Which orbitals give the best lower bound from a few operators: one O–H σ bond and two lone pairs of serine with its O1–H8 bond stretched to 1.30 Å

Serine (C₃H₇NO₃, SMILES OCC(N)C(=O)O, with its heavy atoms numbered from the left), with its O1–H8 bond stretched from 0.96 to 1.30 Å. We keep 6 electrons in 4 atom-centred combinations of RHF/6-31G orbitals, and freeze the other 50. They are 1 = sp(O1), 2 = p(O1), 3 = sp(O1→H8), 4 = s(H8).

Let a_p and b_p remove an up and a down electron from orbital p, and E_pq = a_p†a_q + b_p†b_q. Then H = Σ h_pq E_pq + ½ Σ (pq|rs) (E_pq E_rs − δ_qr E_ps) is defined by these rounded integrals, with h_pq = h_qp and (pq|rs) = (qp|rs) = (rs|pq). Any others are set to zero. That can drop small repulsion integrals, apart from their mean field, which we add to h. With that and the rounding, this H is only a model of the active space. Energies are in millihartree.
h11 = −4153, h22 = −3731, h33 = −4009, h44 = −2287, h13 = −261, h14 = −147, h23 = −1, h34 = −159
(11|11) = 891, (11|22) = 723, (11|33) = 730, (11|44) = 339, (22|22) = 763, (22|33) = 732, (22|44) = 356, (33|33) = 908, (33|44) = 431, (44|44) = 738
(12|12) = 110, (13|13) = 90, (14|14) = 5, (23|23) = 55, (24|24) = 3, (34|34) = 12
(11|13) = −10, (11|14) = 21, (11|34) = −33, (22|13) = 23, (22|14) = 14, (22|34) = −22, (33|13) = 71, (33|14) = 7, (33|34) = −19, (44|13) = 47, (44|14) = −24, (44|34) = 16
(12|23) = 32, (12|24) = 7, (13|14) = −12, (13|34) = 8

E₀ is the lowest energy of this finite-basis H for 6 electrons with total spin 0. ⟨H⟩ is linear in the moments γ_pq = ⟨E_pq⟩ and Γ(pq|rs) = ⟨E_pq E_rs⟩ − δ_qr γ_ps, the spin-free one- and two-electron reduced density matrices (RDMs). As H is real, we can take the state to be real, with γ_pq = γ_qp and Γ(pq|rs) = Γ(rs|pq) = Γ(qp|sr). Minimizing ⟨H⟩ over all values of the moments that meet a chosen set of necessary conditions is a semidefinite program, and gives a lower bound (the variational 2-RDM method, or bootstrap).

Our operators are the excitations E_pq, the triplet excitations M_pq = √6 b_p†a_q, the singlet pairs S_pq = b_q a_p + b_p a_q, the triplet pairs T_pq = √6 a_q a_p, the hole pairs S† and T†, and c_p = √2 a_p and c†. The square roots only clear fractions. Averaging a state over all directions of its spin leaves γ and Γ unchanged, so we always do so, for trial states too. Then γ and Γ determine the averages of our operators' products. Normal ordering gives
⟨E_pq†E_rs⟩ = δ_pr γ_qs + Γ(qp|rs)
⟨M_pq†M_rs⟩ = 3δ_pr γ_qs − Γ(qp|rs) − 2Γ(qs|rp)
⟨S_pq†S_rs⟩ = Γ(pr|qs) + Γ(ps|qr)
⟨c_p†c_q⟩ = γ_pq
For holes, replace γ_pq by 2δ_pq − γ_pq, and add 2δ_pq w_rs + 2δ_rs w_pq − δ_ps w_rq − δ_rq w_ps to each Γ(pq|rs), where w = δ − γ.

The N-representability conditions that we impose are:
- Sum rules, two for the number of electrons and one for the total spin: Σ γ_pp = 6, Σ_r Γ(pq|rr) = 5γ_pq and Σ_r Γ(pr|rq) = −γ_pq.
- Box bounds: 0 ≤ γ_pp ≤ 2, 0 ≤ Γ(pp|qq) ≤ 4, and any other γ is within ±1 and Γ within ±2.
- ⟨A†A⟩ ≥ 0 for each single operator A above.
- The square O†O has ⟨O†O⟩ ≥ 0 for every real combination O of the operators in a chosen basis, so that their moment matrix ⟨A†B⟩ is positive semidefinite. It has a block for each type of operator, and the constant 1 counts as type E. Complete blocks give the P (S, T), Q (S†, T†) and G (E, M) conditions. With only two holes, Q alone would already be exact.

This H is small enough to diagonalize, so we do that first. To make a trial state, we take the main kets of the exact lowest state, and optimize and round their amplitudes. This trial state, which we don't normalize, gives an upper bound. In its kets, pq creates the singlet pair a_p†b_q† + a_q†b_p†, and pp creates a_p†b_p†.
ψ = 100|11 22 33⟩ + 100|11 22 34⟩ + 45|11 22 44⟩ − 5|14 22 33⟩ − 5|22 33 44⟩ − 4|13 22 44⟩ − 3|11 33 44⟩
Its energy is U ≈ −13532.024, and its correlation energy, counted from the determinant of its most occupied natural orbitals, is 36. The orbitals hold 2.00, 2.00, 1.25 and 0.75 electrons. By the gap we mean U minus the lower bound, and by a gain or loss a rise or fall of the lower bound. We also solve with complete blocks beforehand, and use that bound and E₀ to judge our progress and decide when to stop.

We start with an empty basis. The bound is then −15580.

A complete block is the same condition in any orbitals, but a few operators are not, and nor are the box bounds. We add up to 13 operators in these orbitals, and then start again in delocalized orbitals and localized orbitals that span the same space. To set that budget, we made a first run in each set of orbitals, not shown here. Each could go past 11 operators while its gap was still large, but had to stop once it had 23 or more. They added 13, 23 and 23 respectively, and the second was cut off with its gap still large. We took the smallest number, but at least 11. At each step we look for single operators or small groups that would rule out the current minimizer, and shortlist them, mainly by cheap estimates that use ψ. We try each candidate by solving again, and keep the one that raises the bound most per operator. Those that we show or work through are picked afterwards: the winner, and a sample that favours large gains and violations. Choices are made before rounding, and ties or very near ties are broken arbitrarily. Gains, losses and computed bounds follow from the rounded gaps, so a very small gain or loss shows as zero. Moments, matrix entries, weights and other diagnostics are each rounded from unrounded values, so they can disagree in the last digits, or show as zero when small. Numbers are computed in floating point unless they are called proved. Proved bounds are rounded outwards, and the windows between them come from the printed numbers, as do percentages. By the minimizer we mean the optimal moments, taken near their analytic centre if they aren't unique.

The dual solution is a certificate: it writes ⟨H⟩ as the bound plus nonnegative terms, such as weighted squares. A term's slack is its value in ψ, so the slacks add up to the gap and show where the bound, or ψ, falls short. In a tight certificate, an operator's square can therefore have a large weight only if the operator nearly annihilates ψ. A certificate's split into squares isn't unique, so squares that we quote in different places can come from different splits.

Step 1. The gap is 2048. We try 22 candidates, and show 11.
Terms with most slack, taking at most one from each block: 124(2 − Γ(11|13)) has 246; 110(2 + Γ(12|12)) has 220.
(a) The minimizer has Γ(11|13) = 2 (0.02 in ψ; coefficient −20 in ⟨H⟩, counting every term with this moment), Γ(13|13) = −2 (−0.01 in ψ; coefficient 90 in ⟨H⟩), Γ(13|31) = −2 (−1.25 in ψ; coefficient 90 in ⟨H⟩), γ11 = 2, γ13 = 0.80, γ33 = 2 and Γ(11|11) = 2. For O = E13 + 0.9 E31 − 0.6 E11,
⟨O†O⟩ = [γ33 + Γ(13|31)] + 0.81[γ11 + Γ(13|31)] + 0.36[γ11 + Γ(11|11)] + 1.8Γ(13|13) − 1.2[γ13 + Γ(11|13)] − 1.08Γ(11|13) = 0.00 + 0.00 + 1.44 − 3.60 − 3.36 − 2.16 = −7.68, against 2.0 in ψ.
Adding E11, E13 and E31 would constrain Γ(11|13) and Γ(13|13), whose box-bound terms have slack 246 + 179 = 425. They gain 496.
(b) The minimizer has Γ(12|12) = −2 (0.00 in ψ; coefficient 110 in ⟨H⟩), γ22 = 1 (2.00 in ψ) and Γ(12|21) = −1. For O = E12 + 0.8 E21,
⟨O†O⟩ = [γ22 + Γ(12|21)] + 0.64[γ11 + Γ(12|21)] + 1.6Γ(12|12) = 0.00 + 0.64 − 3.20 = −2.56, against 0.01 in ψ.
Adding E12 and E21 would constrain Γ(12|12), whose box-bound term has slack 220. They gain 212.
(c) The minimizer has Γ(23|23) = −2 (−0.01 in ψ; coefficient 55 in ⟨H⟩), Γ(22|22) = 0 and Γ(33|33) = 2. For O = S11† + S22† + S33†,
⟨O†O⟩ = [4 − 4γ11 + 2Γ(11|11)] + [4 − 4γ22 + 2Γ(22|22)] + [4 − 4γ33 + 2Γ(33|33)] + 4Γ(12|12) + 4Γ(13|13) + 4Γ(23|23) = 0.00 + 0.00 + 0.00 − 8.00 − 8.00 − 8.00 = −24.00, against 0.2 in ψ.
Adding S11†, S22† and S33† would constrain Γ(12|12), Γ(13|13) and Γ(23|23), whose box-bound terms have slack 220 + 179 + 110 = 509. They gain 510.
Gains from other candidates: M11 and M31 → 299; M11, M31 and M33 → 357; M12 and M21 → 212; M13 and M34 → 32; M31 and M33 → 128; M31, M33 and M43 → 276; S14 and S44 → 177; S13† and S22† → 128.
We keep S11†, S22† and S33†.

Step 2. The gap is 1538. We try 22 candidates, and show 9.
(a) The minimizer has Γ(13|14) = 2 (0.03 in ψ; coefficient −24 in ⟨H⟩), γ11 = 2, γ33 = 2, γ44 = 1, Γ(11|11) = 2, Γ(33|44) = 2 and Γ(34|43) = −1. For O = S11† − S34†,
⟨O†O⟩ = [4 − 4γ11 + 2Γ(11|11)] + [2 − γ33 − γ44 + Γ(33|44) + Γ(34|43)] − 4Γ(13|14) = 0.00 + 0.00 − 8.00 = −8.00, against 1.1 in ψ.
Adding S34† would constrain Γ(33|34) and Γ(13|14), whose box-bound terms have slack 97 + 47 = 144. It gains 118.
(b) The minimizer has Γ(14|44) = 2 (0.03 in ψ; coefficient −48 in ⟨H⟩), γ14 = 1 (0.00 in ψ; coefficient −294 in ⟨H⟩), Γ(14|41) = −1 and Γ(44|44) = 0. For O = E41 − E44,
⟨O†O⟩ = [γ11 + Γ(14|41)] + [γ44 + Γ(44|44)] − 2[γ14 + Γ(14|44)] = 1.00 + 1.00 − 6.00 = −4.00, against 2.1 in ψ.
Adding E41 and E44 would constrain Γ(14|44) and γ14, whose box-bound terms have slack 178 + 169 = 347. They gain 180.
(c) The minimizer has Γ(14|14) = −2 (−0.03 in ψ; coefficient 5 in ⟨H⟩). For O = S11† + S44†,
⟨O†O⟩ = [4 − 4γ11 + 2Γ(11|11)] + [4 − 4γ44 + 2Γ(44|44)] + 4Γ(14|14) = 0.00 + 0.00 − 8.00 = −8.00, against 1.1 in ψ.
Adding S44† would constrain Γ(34|34), Γ(14|14) and Γ(24|24), whose box-bound terms have slack 27 + 10 + 6 = 43. It gains 40.
Gains from other candidates: M11 and M13 → 191; M11 and M31 → 299; M12 and M24 → 28; M14 and M44 → 178; S14 and S44 → 177; S13† → 376.
We keep S13†, which puts a singlet pair into sp(O1) and sp(O1→H8). Since S13† puts an electron into the nearly full sp(O1), it nearly annihilates ψ, and its square averages to only 0.0020 there. The new certificate has S13† in the square of S13† − 0.22 S11† + 0.13 S22† + 0.09 S33†, with weight 128, and its cross terms with S13† supply 48 of the coefficient 142 of Γ(13|33) in ⟨H⟩.

Step 3. The gap is 1162. We try 22 candidates, and show 11.
(a) The minimizer has Γ(12|42) = −2 (0.00 in ψ; coefficient 14 in ⟨H⟩), Γ(22|22) = 0 (2.00 in ψ), γ11 = 2, γ22 = 1, γ44 = 1, Γ(11|44) = 2 and Γ(14|41) = −1. For O = S14† + S22†,
⟨O†O⟩ = [2 − γ11 − γ44 + Γ(11|44) + Γ(14|41)] + [4 − 4γ22 + 2Γ(22|22)] + 4Γ(12|42) = 0.00 + 0.00 − 8.00 = −8.00, against less than 0.01 in ψ.
Adding S14† would constrain γ14, Γ(13|43), Γ(12|42), Γ(11|34) and γ34, whose box-bound terms have slack 169 + 32 + 28 + 24 + 1 = 254. It gains 84.
(b) The minimizer has Γ(13|14) = 2 (0.03 in ψ; coefficient −24 in ⟨H⟩), γ33 = 2, Γ(11|11) = 2, Γ(33|44) = 2 and Γ(34|43) = −1. For O = S11† − S34†,
⟨O†O⟩ = [4 − 4γ11 + 2Γ(11|11)] + [2 − γ33 − γ44 + Γ(33|44) + Γ(34|43)] − 4Γ(13|14) = 0.00 + 0.00 − 8.00 = −8.00, against 1.1 in ψ.
Adding S34† would constrain γ14, Γ(33|34), Γ(13|14), Γ(14|33) and 2 more, whose box-bound terms have slack 169 + 97 + 47 + 28 + 5 = 346. It gains 120.
(c) The minimizer has γ13 = 1 (0.02 in ψ; coefficient −522 in ⟨H⟩), γ14 = 1 (0.00 in ψ; coefficient −294 in ⟨H⟩) and γ34 = 1. For O = c1† + c3† + 0.7 c4†,
⟨O†O⟩ = [2 − γ11] + [2 − γ33] + 0.49[2 − γ44] − 2γ13 − 1.4γ14 − 1.4γ34 = 0.00 + 0.00 + 0.49 − 2.00 − 1.40 − 1.40 = −4.31, against 0.07 in ψ.
Adding c1†, c3† and c4† would constrain γ14, γ13 and γ34, whose box-bound terms have slack 169 + 116 + 1 = 286. They gain 316.
Gains from other candidates: E41 and E44 → 180; M13 and M34 → 32; M13, M34 and M41 → 80; M14 and M44 → 177; S14 and S44 → 176; S12† → 0; S23† → 0; S44† → 40.
We keep S34†, which puts a singlet pair into sp(O1→H8) and s(H8).

Step 4. The gap is 1042. We try 22 candidates.
The off-diagonal moments that lower the minimizer's energy most, relative to ψ, are γ13 = 1 (0.02 in ψ; coefficient −522 in ⟨H⟩), γ14 = 1 (0.00 in ψ; coefficient −294 in ⟨H⟩), Γ(12|23) = −2 (−0.02 in ψ; coefficient 64 in ⟨H⟩) and Γ(14|44) = 2 (0.03 in ψ; coefficient −48 in ⟨H⟩).
As a check, we then solve for each operator not yet in block S†, with these gains: S12† → 0; S14† → 187; S23† → 0; S24† → 0; S44† → 140.
The best of these is also the best of our candidates. We keep S14†, which puts a singlet pair into sp(O1) and s(H8). Since S14† puts an electron into the nearly full sp(O1), it nearly annihilates ψ, and its square averages to only 0.0031 there. The new certificate has S14† in the square of S14† + 0.22 S34† + 0.12 S11† − 0.11 S13† + …, with weight 112, and its cross terms with S14† supply 50 of the coefficient 94 of Γ(13|44) in ⟨H⟩.

In tables, O combines the new operators, and perhaps some already in the basis, so that its square has a negative average at the minimizer.

Steps 5 to 8, showing only what we keep:
step | gap | add | O | ⟨O†O⟩ | in ψ | gain
5 | 855 | S44† | S11† + S44† | −8.0 | 1.1 | 151
6 | 704 | S12†, S23†, S24† | S12† + S23† + 0.7 S24† | −8.6 | 0 | 449
7 | 254.8 | T12†, T23† | T12† + T23† | −8.0 | 0 | 222.7
8 | 32.1 | T24† | T12† − T24† | −7.9 | 0 | 32.1

With 13 operators added, the bound is −13532.048 and the gap is 0.024.

The sum-of-squares certificate for the conditions that we chose, rounded to rational numbers and verified in exact arithmetic, proves E₀ ≥ −13532.048. These are some of its main squares:
weight | operator | slack
698 | S12† + 0.11 S23† + 0.1 S24† | <0.0001
671 | S13† + 0.16 S14† + 0.12 S33† + 0.1 S34† + … | 0.013
462 | S23† + 0.24 S24† + … | 0.0001

With the trial state, we have proved −13532.048 ≤ E₀ ≤ −13532.023, a window of 0.025, or 0.069% of ψ's correlation energy. Our earlier diagonalization gave E₀ ≈ −13532.0479, so the lower bound is off by 0.0001 and the upper by 0.0249.

Now take delocalized orbitals. In terms of the first set of orbitals χ, they are:
1 = sp(O1) + σ(O1–H8) ≈ 0.82χ1 + 0.46χ3 + 0.34χ4
2 = sp(O1) − σ(O1–H8) ≈ 0.57χ1 − 0.66χ3 − 0.48χ4
3 = p(O1) ≈ χ2
4 = σ*(O1–H8) ≈ 0.59χ3 − 0.81χ4
The integrals are rounded afresh, so E₀ may change a little:
h11 = −4229, h22 = −3479, h33 = −3730, h44 = −2741, h12 = −181, h13 = −8, h14 = −485, h23 = 10, h24 = 608, h34 = 30
(11|11) = 799, (11|22) = 632, (11|33) = 699, (11|44) = 571, (22|22) = 619, (22|33) = 602, (22|44) = 546, (33|33) = 763, (33|44) = 509, (44|44) = 624
(12|12) = 119, (13|13) = 114, (14|14) = 88, (23|23) = 34, (24|24) = 147, (34|34) = 20
(11|12) = 43, (11|13) = 2, (11|14) = 133, (11|23) = −2, (11|24) = −117, (11|34) = −6, (22|12) = 43, (22|14) = 45, (22|23) = −2, (22|24) = −95, (22|34) = −4, (33|12) = 59, (33|13) = 4, (33|14) = 110, (33|23) = −4, (33|24) = −150, (33|34) = −8, (44|12) = −59, (44|13) = −2, (44|14) = 33, (44|23) = 2, (44|24) = 19
(12|14) = −9, (12|23) = −2, (12|24) = −67, (12|34) = −4, (13|23) = 23, (13|24) = −3, (13|34) = 25, (14|23) = −2, (14|24) = −66, (14|34) = −3, (23|24) = 3, (23|34) = −12, (24|34) = 6

As before, we first diagonalize H, solve with complete blocks, and make a trial state:
ψ = 200|11 22 33⟩ − 32|11 33 44⟩ − 11|12 33 44⟩ − 8|22 33 44⟩ + 5|11 24 33⟩ − 3|11 22 44⟩
Its energy is U ≈ −13532.046, and its correlation energy, counted from its first ket, is 35. The orbitals hold 1.99, 1.94, 2.00 and 0.07 electrons.

With the same starting basis, the bound is −18334.

Step 1. The gap is 4802. We try 22 candidates, and show 10.
Terms with most slack: 228(2 + Γ(24|44)) has 454; 193(2 − Γ(12|44)) has 377.
(a) The minimizer has Γ(12|12) = −2 (0.01 in ψ; coefficient 119 in ⟨H⟩), Γ(12|24) = 2 (−0.01 in ψ; coefficient −134 in ⟨H⟩), Γ(12|42) = 2 (0.00 in ψ; coefficient −134 in ⟨H⟩), γ11 = 2, γ14 = 0, γ22 = 2, γ44 = 0, Γ(12|21) = −2 and Γ(24|42) = 0. For O = E12 + E21 − E24,
⟨O†O⟩ = [γ22 + Γ(12|21)] + [γ11 + Γ(12|21)] + [γ44 + Γ(24|42)] + 2Γ(12|12) − 2Γ(12|42) − 2[γ14 + Γ(12|24)] = 0.00 + 0.00 + 0.00 − 4.00 − 4.00 − 4.00 = −12.00, against 0.2 in ψ.
Adding E12, E21 and E24 would constrain Γ(12|42), Γ(12|12) and Γ(12|24), whose box-bound terms have slack 268 + 239 + 191 = 698. They gain 874.
(b) The minimizer has Γ(14|44) = 2 (0.00 in ψ; coefficient 66 in ⟨H⟩), Γ(24|44) = −2 (−0.01 in ψ; coefficient 38 in ⟨H⟩), Γ(14|42) = 2 (−0.02 in ψ; coefficient −132 in ⟨H⟩), Γ(11|44) = 0, Γ(12|44) = 2, Γ(14|41) = 0, Γ(22|44) = 0 and Γ(44|44) = 0. For O = S14 − S24 − S44,
⟨O†O⟩ = [Γ(11|44) + Γ(14|41)] + [Γ(22|44) + Γ(24|42)] + 2Γ(44|44) − 2[Γ(12|44) + Γ(14|42)] − 4Γ(14|44) + 4Γ(24|44) = 0.00 + 0.00 + 0.00 − 8.00 − 8.00 − 8.00 = −24.00, against 0.1 in ψ.
Adding S14, S24 and S44 would constrain Γ(24|44), Γ(12|44), Γ(14|42) and Γ(14|44), whose box-bound terms have slack 454 + 377 + 290 + 163 = 1284. They gain 1505.
(c) For O = E24 + E44,
⟨O†O⟩ = [γ44 + Γ(24|42)] + [γ44 + Γ(44|44)] + 2Γ(24|44) = 0.00 + 0.00 − 4.00 = −4.00, against 0.17 in ψ.
Adding E24 and E44 would constrain Γ(24|44), whose box-bound term has slack 454. They gain 555.
Gains from other candidates: M12 and M44 → 430; M13, M32 and M34 → 456; M24 and M44 → 555; M31, M32 and M34 → 592; M31 and M33 → 24; S12† and S24† → 520; S14† and S24† → 491.
We keep S14, S24 and S44.

Step 2. The gap is 3297. We try 22 candidates, and show 9.
Off the diagonal, the energy is lowered most by Γ(24|33) = 2 (0.08 in ψ; coefficient −300 in ⟨H⟩), γ24 = −0.40 (0.04 in ψ; coefficient 1216 in ⟨H⟩) and Γ(11|14) = −2 (0.00 in ψ; coefficient 266 in ⟨H⟩).
add | O | ⟨O†O⟩ | in ψ | gain
E21, E24 | E21 − E24 | −3.2 | 0.13 | 294
S11 | S11 + S14 − S24 | −12 | 4.0 | 211
S12 | S24 − 0.8 S12 | −5.1 | 1.3 | 687
S12, S22, S34 | S24 + S34 − 0.8 S12 + 0.8 S22 | −34 | 3.9 | 1472
S22 | S14 − S22 − S24 | −12 | 4.1 | 639
S22, S34 | S14 − S34 − 0.7 S22 | −17 | 2.0 | 734
S23 | S23 − 0.8 S14 + 0.8 S24 | −11 | 2.0 | 64
S34 | S14 − S34 | −8.0 | 0.12 | 82
S12†, S24† | S12† − S24† | −8.8 | 0.02 | 544
We keep S12, which takes a singlet pair from sp(O1) + σ(O1–H8) and sp(O1) − σ(O1–H8). The new certificate has S12 in the square of S24 + 0.52 S44 − 0.43 S12 − 0.11 S14, with weight 147, and its cross terms with S12 supply all of the coefficient −132 of Γ(14|24) in ⟨H⟩.

Step 3. The gap is 2610. We try 22 candidates, and show 10.
Terms with most slack: 134(2 − Γ(12|42)) has 268; 147(2 + Γ(24|24)) has 249; 119(2 + Γ(12|12)) has 239.
add | O | ⟨O†O⟩ | in ψ | gain
E12, E24 | E12 − E24 | −4.0 | 0.07 | 268
M12, M24 | M12 + M24 | −12 | 0.2 | 268
S22 | S14 − S22 − S24 | −12 | 4.1 | 675
S22, S23, S34 | S44 + 0.9 S34 + 0.7 S22 + 0.2 S23 | −16 | 1.3 | 853
S22, S34 | S34 + S44 + 0.7 S22 | −17 | 1.2 | 785
S23 | S23 − 0.8 S14 + 0.8 S24 | −11 | 2.0 | 75
S33 | S14 − S24 + S33 | −13 | 4.0 | 199
S34 | S34 − 0.7 S14 + 0.7 S24 | −11 | 0.1 | 99
S11†, S33† | S11† + S33† | −7.8 | 0.01 | 228
S14†, S22† | S14† − S22† | −8.0 | 0.10 | 268
We keep S22, which takes a singlet pair from sp(O1) − σ(O1–H8).

Step 4. The gap is 1935. We try 22 candidates, and show 11.
Terms with most slack: 119(2 + Γ(12|12)) has 239; 114(2 + Γ(13|13)) has 228; 88(2 + Γ(14|14)) has 169.
(a) The minimizer has Γ(12|12) = −2 (0.01 in ψ; coefficient 119 in ⟨H⟩), γ11 = 2, γ22 = 2, Γ(11|22) = 4 and Γ(12|21) = −2. For O = M12 − M21,
⟨O†O⟩ = [3γ22 − 2Γ(11|22) − Γ(12|21)] + [3γ11 − 2Γ(11|22) − Γ(12|21)] + 6Γ(12|12) = 0.00 + 0.00 − 12.00 = −12.00, against 0.2 in ψ.
Adding M12 and M21 would constrain Γ(12|12), whose box-bound term has slack 239. They gain 238.
(b) The minimizer has Γ(23|43) = 2 (0.00 in ψ; coefficient −24 in ⟨H⟩), Γ(12|14) = 2 (0.00 in ψ; coefficient −18 in ⟨H⟩), Γ(13|13) = −2 (0.00 in ψ; coefficient 114 in ⟨H⟩), Γ(11|11) = 2, Γ(22|44) = 1.22, Γ(24|42) = −0.61 and Γ(33|33) = 1.12. For O = S24 − 0.9 S33 − 0.8 S11,
⟨O†O⟩ = [Γ(22|44) + Γ(24|42)] + 1.62Γ(33|33) + 1.28Γ(11|11) − 3.6Γ(23|43) − 3.2Γ(12|14) + 2.88Γ(13|13) = 0.61 + 1.81 + 2.56 − 7.20 − 6.40 − 5.76 = −14.38, against 5.8 in ψ.
Adding S11 and S33 would constrain Γ(12|12), Γ(13|13), Γ(14|14), Γ(13|43) and 6 more, whose box-bound terms have slack 239 + 228 + 169 + 100 + 336 = 1072. They gain 727, and separately they gain 363 and 238.
(c) The minimizer has Γ(13|44) = 2 (0.00 in ψ; coefficient −4 in ⟨H⟩) and Γ(14|43) = 2 (0.00 in ψ; coefficient −6 in ⟨H⟩). For A = S34, B = S14 and C = S24,
⟨A†A⟩ = Γ(33|44) + Γ(34|43) = 0.54
⟨A†B⟩ = Γ(13|44) + Γ(14|43) = 4, ⟨B†B⟩ = Γ(11|44) + Γ(14|41) = 0.61
⟨A†C⟩ = Γ(23|44) + Γ(24|43) = −4, ⟨B†C⟩ = Γ(12|44) + Γ(14|42) = 0.61, ⟨C†C⟩ = Γ(22|44) + Γ(24|42) = 0.61
So O = A − 0.7B + 0.7C has ⟨O†O⟩ = −11, against 0.1 in ψ.
Adding S34 would constrain Γ(24|43), Γ(23|44), Γ(34|44), Γ(13|44) and 4 more, whose box-bound terms have slack 24 + 16 + 15 + 14 + 41 = 110. It gains 110.
Gains from other candidates: E12 and E21 → 238; M13 and M31 → 224; S11 → 363; S13 → 34; S23, S33 and S34 → 436; S33 → 238; S11† and S22† → 238; S13† and S23† → 93.
We keep S11 and S33. The new certificate has S33 in the square of S33 + 0.94 S11 + 0.41 S14 + 0.28 S22 + …, with weight 30, and its cross terms with S33 supply all of the coefficient 34 of Γ(23|23) in ⟨H⟩.

Step 5. The gap is 1208. We try 22 candidates, and show 11.
Terms with most slack: the square of S11 + 0.59 S33 + 0.53 S22 + 0.37 S44 + … with weight 55 has 333; 70(2 − Γ(12|24)) has 140.
(a) The minimizer has Γ(23|24) = −2 (0.00 in ψ; coefficient 6 in ⟨H⟩) and Γ(23|23) = 1.63 (0.00 in ψ; coefficient 34 in ⟨H⟩). For A = M24, B = M23 and C = M32,
⟨A†A⟩ = 3γ44 − 2Γ(22|44) − Γ(24|42) = 0
⟨A†B⟩ = 3γ34 − 2Γ(22|34) − Γ(23|42) = 6, ⟨B†B⟩ = 3γ33 − 2Γ(22|33) − Γ(23|32) = 0
⟨A†C⟩ = −3Γ(23|24) = 6, ⟨B†C⟩ = −3Γ(23|23) = −4.90, ⟨C†C⟩ = 3γ22 − 2Γ(22|33) − Γ(23|32) = 0.44
So O = A − 0.9B − 0.9C has ⟨O†O⟩ = −29, against 0.3 in ψ.
Adding M23, M24 and M32 would constrain Γ(23|24), Γ(22|34) and Γ(23|42), whose box-bound terms have slack 12 + 6 + 4 = 22. They gain 57.
(b) The minimizer has Γ(11|13) = −2 (0.00 in ψ; coefficient 4 in ⟨H⟩), Γ(13|33) = −2 (0.00 in ψ; coefficient 8 in ⟨H⟩), Γ(13|13) = −1.87 (0.00 in ψ; coefficient 114 in ⟨H⟩), Γ(11|11) = 2, Γ(11|33) = 3.70, Γ(13|31) = −1.85 and Γ(33|33) = 1.85. For O = S13 + 0.8 S11 + 0.8 S33,
⟨O†O⟩ = [Γ(11|33) + Γ(13|31)] + 1.28Γ(11|11) + 1.28Γ(33|33) + 3.2Γ(11|13) + 3.2Γ(13|33) + 2.56Γ(13|13) = 1.85 + 2.56 + 2.37 − 6.40 − 6.40 − 4.79 = −10.81, against 7.1 in ψ.
Adding S13 would constrain Γ(12|34), Γ(13|33), Γ(14|34), Γ(12|32) and 4 more, whose box-bound terms have slack 16 + 13 + 12 + 8 + 22 = 71. It gains 64.
(c) The minimizer has γ11 = 2 and γ33 = 1.85. For O = S11† + S33†,
⟨O†O⟩ = [4 − 4γ11 + 2Γ(11|11)] + [4 − 4γ33 + 2Γ(33|33)] + 4Γ(13|13) = 0.00 + 0.30 − 7.48 = −7.18, against 0.01 in ψ.
Adding S11† and S33† gains 138.
Gains from other candidates: E12 and E42 → 136; E21 and E24 → 111; M13 and M33 → 19; M14 and M22 → 171; M23, M32 and M33 → 41; M23, M32 and M44 → 69; S34 → 119; S12† and S24† → 109.
We keep S34, which takes a singlet pair from p(O1) and σ*(O1–H8).

Steps 6 to 9, showing only what we keep:
step | gap | add | O | ⟨O†O⟩ | in ψ | gain
6 | 1089 | S13 | S13 − 0.8 S14 − 0.8 S44 | −11 | 2.1 | 103
7 | 986 | S23 | S23 − 0.8 S14 + 0.8 S44 | −11 | 2.1 | 76
8 | 910 | M14, M22 | M14 + M22 | −5.1 | 0.06 | 135
9 | 775 | M12 | M12 − M22 | −6.2 | 0.06 | 91

With 13 operators added, the bound is −14216 and the gap is 684.

The sum-of-squares certificate for the conditions that we chose, rounded to rational numbers and verified in exact arithmetic, proves E₀ ≥ −14216. These are some of its main squares:
weight | operator | slack
234 | S14 − 0.38 S24 − 0.18 S44 − 0.16 S12 + … | 40
105 | S24 + 0.62 S44 − 0.4 S12 + 0.1 S22 + … | 25
46 | S11 + 0.67 S22 + 0.6 S33 + 0.52 S44 + … | 308

With the trial state, we have proved −14216 ≤ E₀ ≤ −13532, a window of 684, or 20 times ψ's correlation energy. Our earlier diagonalization gave E₀ ≈ −13532.2, so the lower bound is off by 683.8 and the upper by 0.2.

Now take localized orbitals. In terms of the first set of orbitals χ, they are:
1 = sp(O1) ≈ χ1
2 = p(O1) ≈ χ2
3 = σ(O1–H8) ≈ 0.81χ3 + 0.59χ4
4 = σ*(O1–H8) ≈ 0.59χ3 − 0.81χ4
The integrals are rounded afresh, so E₀ may change a little:
h11 = −4154, h22 = −3730, h33 = −3554, h44 = −2741, h13 = −288, h14 = −49, h23 = −1, h34 = −777
(11|11) = 892, (11|22) = 723, (11|33) = 561, (11|44) = 507, (22|22) = 763, (22|33) = 578, (22|44) = 509, (33|33) = 668, (33|44) = 609, (44|44) = 624
(12|12) = 110, (13|13) = 48, (14|14) = 46, (23|23) = 38, (24|24) = 20, (34|34) = 190
(11|14) = −20, (11|34) = 197, (22|13) = 25, (22|14) = 4, (22|34) = 186, (33|13) = 53, (33|14) = 45, (33|34) = 79, (44|13) = 32, (44|14) = 38, (44|34) = 4
(12|23) = 30, (12|24) = 14, (13|14) = 44, (13|34) = 15, (14|34) = −5, (23|24) = 24

As before, we first diagonalize H, solve with complete blocks, and make a trial state:
ψ = 200|11 22 33⟩ − 35|11 22 44⟩ − 7|13 22 44⟩ − 6|22 33 44⟩ − 4|11 22 34⟩ − 3|11 33 44⟩ + 3|14 22 33⟩
Its energy is U ≈ −13532.351, and its correlation energy, counted from its first ket, is 35. The orbitals hold 2.00, 2.00, 1.94 and 0.07 electrons, each rounded separately.

With the same starting basis, the bound is −17379.

Step 1. The gap is 3847. We try 22 candidates, and show 10.
Terms with most slack: 228(2 − Γ(34|44)) has 455; 190(2 + Γ(34|34)) has 316.
Off the diagonal, the energy is lowered most by Γ(11|34) = −2 (−0.06 in ψ; coefficient 394 in ⟨H⟩), Γ(22|34) = −2 (−0.06 in ψ; coefficient 372 in ⟨H⟩), γ13 = 0.80 (0.01 in ψ; coefficient −576 in ⟨H⟩) and Γ(34|34) = −2 (−0.34 in ψ; coefficient 190 in ⟨H⟩).
add | O | ⟨O†O⟩ | in ψ | gain
E34, E44 | E34 − E44 | −4.0 | 0.18 | 720
M13, M14 | M13 − M14 | −12 | <0.1 | 434
M31, M33 | M31 − M33 | −17 | 0.1 | 106
M31, M33, M34 | M31 − M33 − 0.9 M34 | −38 | 0.3 | 694
M34, M44 | M34 + M44 | −12 | 0.1 | 720
S13, S14 | S14 + 0.8 S13 | −5.1 | 1.3 | 414
S14, S33, S34, S44 | S44 + 0.9 S14 − 0.9 S34 + 0.8 S33 | −35 | 1.6 | 1616
S34, S44 | S34 − S44 | −8.0 | 0.11 | 720
S13†, S14† | S13† + S14† | −8.0 | <0.01 | 557
S13†, S14†, S22†, S33† | S13† + S33† + 0.9 S14† + 0.9 S22† | −46 | 0.1 | 976
We keep S14, S33, S34 and S44.

Step 2. The gap is 2231. We try 22 candidates, and show 9.
Terms with most slack: 110(2 + Γ(12|12)) has 220; 106(2 − Γ(11|13)) has 211; 93(2 − Γ(11|14)) has 184.
(a) The minimizer has Γ(11|13) = 2 (0.01 in ψ; coefficient 0 in ⟨H⟩) and Γ(14|33) = −2 (0.05 in ψ; coefficient 90 in ⟨H⟩). For A = M31, B = M34 and C = M11,
⟨A†A⟩ = 3γ11 − 2Γ(11|33) − Γ(13|31) = 0
⟨A†B⟩ = 3γ14 − Γ(13|34) − 2Γ(14|33) = 7.25, ⟨B†B⟩ = 3γ44 − 2Γ(33|44) − Γ(34|43) = 0
⟨A†C⟩ = −3Γ(11|13) = −6, ⟨B†C⟩ = −Γ(11|34) − 2Γ(13|41) = 5.03, ⟨C†C⟩ = 3γ11 − 3Γ(11|11) = 0
So O = A − B + 0.9C has ⟨O†O⟩ = −34, against 0.3 in ψ.
Adding M11, M31 and M34 would constrain Γ(11|13), Γ(14|33), Γ(11|34) and Γ(13|34), whose box-bound terms have slack 211 + 133 + 127 + 4 = 475. They gain 516.
(b) The minimizer has Γ(11|14) = 2 (0.03 in ψ; coefficient −40 in ⟨H⟩), Γ(14|14) = −2 (−0.06 in ψ; coefficient 46 in ⟨H⟩), Γ(11|11) = 2, Γ(11|44) = 0.25, Γ(14|41) = −0.12, Γ(14|44) = 0.09 and Γ(44|44) = 0.12. For O = S11 − S14 + S44,
⟨O†O⟩ = 2Γ(11|11) + [Γ(11|44) + Γ(14|41)] + 2Γ(44|44) − 4Γ(11|14) + 4Γ(14|14) − 4Γ(14|44) = 4.00 + 0.13 + 0.24 − 8.00 − 8.00 − 0.36 = −11.99, against 3.8 in ψ.
Adding S11 would constrain Γ(11|14), Γ(13|14), Γ(13|13) and Γ(14|14), whose box-bound terms have slack 184 + 176 + 96 + 89 = 545. It gains 382.
Gains from other candidates: E11, E13 and E14 → 523; M12 and M21 → 219; S11 and S13 → 760; S11 and S22 → 747; S13 → 308; S22 → 188; S11† and S22† → 219.
We keep S11, which takes a singlet pair from sp(O1). The new certificate has S11 in the square of S11 − 0.94 S14 + 0.89 S34 + 0.46 S44 + …, with weight 25, and its cross terms with S11 supply all of the coefficient 88 of Γ(13|14) in ⟨H⟩.

Step 3. The gap is 1849. We try 22 candidates, and show 8.
(a) The minimizer has Γ(23|23) = −2 (0.01 in ψ; coefficient 38 in ⟨H⟩), Γ(12|12) = −2 (0.00 in ψ; coefficient 110 in ⟨H⟩), Γ(13|13) = −2 (0.01 in ψ; coefficient 48 in ⟨H⟩), Γ(11|11) = 2, Γ(22|22) = 1.08 and Γ(33|33) = 2. For O = S22 + 0.9 S11 + 0.9 S33,
⟨O†O⟩ = 2Γ(22|22) + 1.62Γ(11|11) + 1.62Γ(33|33) + 3.6Γ(12|12) + 3.6Γ(23|23) + 3.24Γ(13|13) = 2.16 + 3.24 + 3.24 − 7.20 − 7.20 − 6.48 = −12.24, against 10 in ψ.
Adding S22 would constrain Γ(12|12), Γ(23|24), Γ(23|23), Γ(12|42) and Γ(24|24), whose box-bound terms have slack 220 + 96 + 76 + 56 + 39 = 487. It gains 365.
(b) The minimizer has Γ(14|33) = −2 (0.05 in ψ; coefficient 90 in ⟨H⟩) and Γ(13|41) = −2 (0.03 in ψ; coefficient 88 in ⟨H⟩). For A = S13, B = S14 and C = S34,
⟨A†A⟩ = Γ(11|33) + Γ(13|31) = 2
⟨A†B⟩ = Γ(11|34) + Γ(13|41) = −4, ⟨B†B⟩ = Γ(11|44) + Γ(14|41) = 0.46
⟨A†C⟩ = Γ(13|34) + Γ(14|33) = −4, ⟨B†C⟩ = Γ(13|44) + Γ(14|43) = −0.46, ⟨C†C⟩ = Γ(33|44) + Γ(34|43) = 0.46
So O = A + 0.8B + 0.8C has ⟨O†O⟩ = −11, against 2.0 in ψ.
Adding S13 would constrain Γ(11|13), Γ(11|34), Γ(14|33), Γ(13|41) and 2 more, whose box-bound terms have slack 211 + 135 + 133 + 41 + 23 = 543. It gains 378.
Gains from other candidates: E11 and E13 → 302; M11 and M31 → 228; M11, M31 and M34 → 417; M11 and M34 → 119; M21, M24 and M32 → 237; S11† and S22† → 220.
We keep S13, which takes a singlet pair from sp(O1) and σ(O1–H8).

Steps 4 to 7, showing only what we keep:
step | gap | add | O | ⟨O†O⟩ | in ψ | gain
4 | 1471 | S22 | S22 + 0.9 S14 + 0.9 S34 | −11 | 4.1 | 320
5 | 1151 | M11, M31 | M11 + M31 | −8.1 | 0.11 | 235
6 | 916 | E22, E31, E34 | E31 − E34 − 0.6 E22 | −7.0 | 1.5 | 342
7 | 574 | E11 | E34 + 0.4 E11 | −0.85 | 0.65 | 69

With 13 operators added, the bound is −14037 and the gap is 505.

The sum-of-squares certificate for the conditions that we chose, rounded to rational numbers and verified in exact arithmetic, proves E₀ ≥ −14038. These are some of its main squares:
weight | operator | slack
142 | S34 − 0.64 S44 − 0.37 S33 + 0.28 S13 + … | 83
92 | S14 + 0.31 S13 − 0.16 S11 − 0.11 S44 + … | 32
73 | S44 + 0.36 S13 + 0.33 S11 + 0.19 S22 + … | 61

With the trial state, we have proved −14038 ≤ E₀ ≤ −13532, a window of 506, or 14 times ψ's correlation energy. Our earlier diagonalization gave E₀ ≈ −13532.4, so the lower bound is off by 505.6 and the upper by 0.4.

Each set of orbitals has its own trial state, and complete blocks would leave them gaps of 0.024, 0.136 and 0.024. So to compare them, we give how far each gap is above that:
operators added, at most | atom-centred orbitals | delocalized orbitals | localized orbitals
0 | 2048 | 4802 | 3847
3 | 1538 | 3297 | 3847
5 | 1042 | 1935 | 1849
8 | 704 | 1089 | 1151
10 | 254.8 | 910 | 916
13 | 0.000 | 684 | 505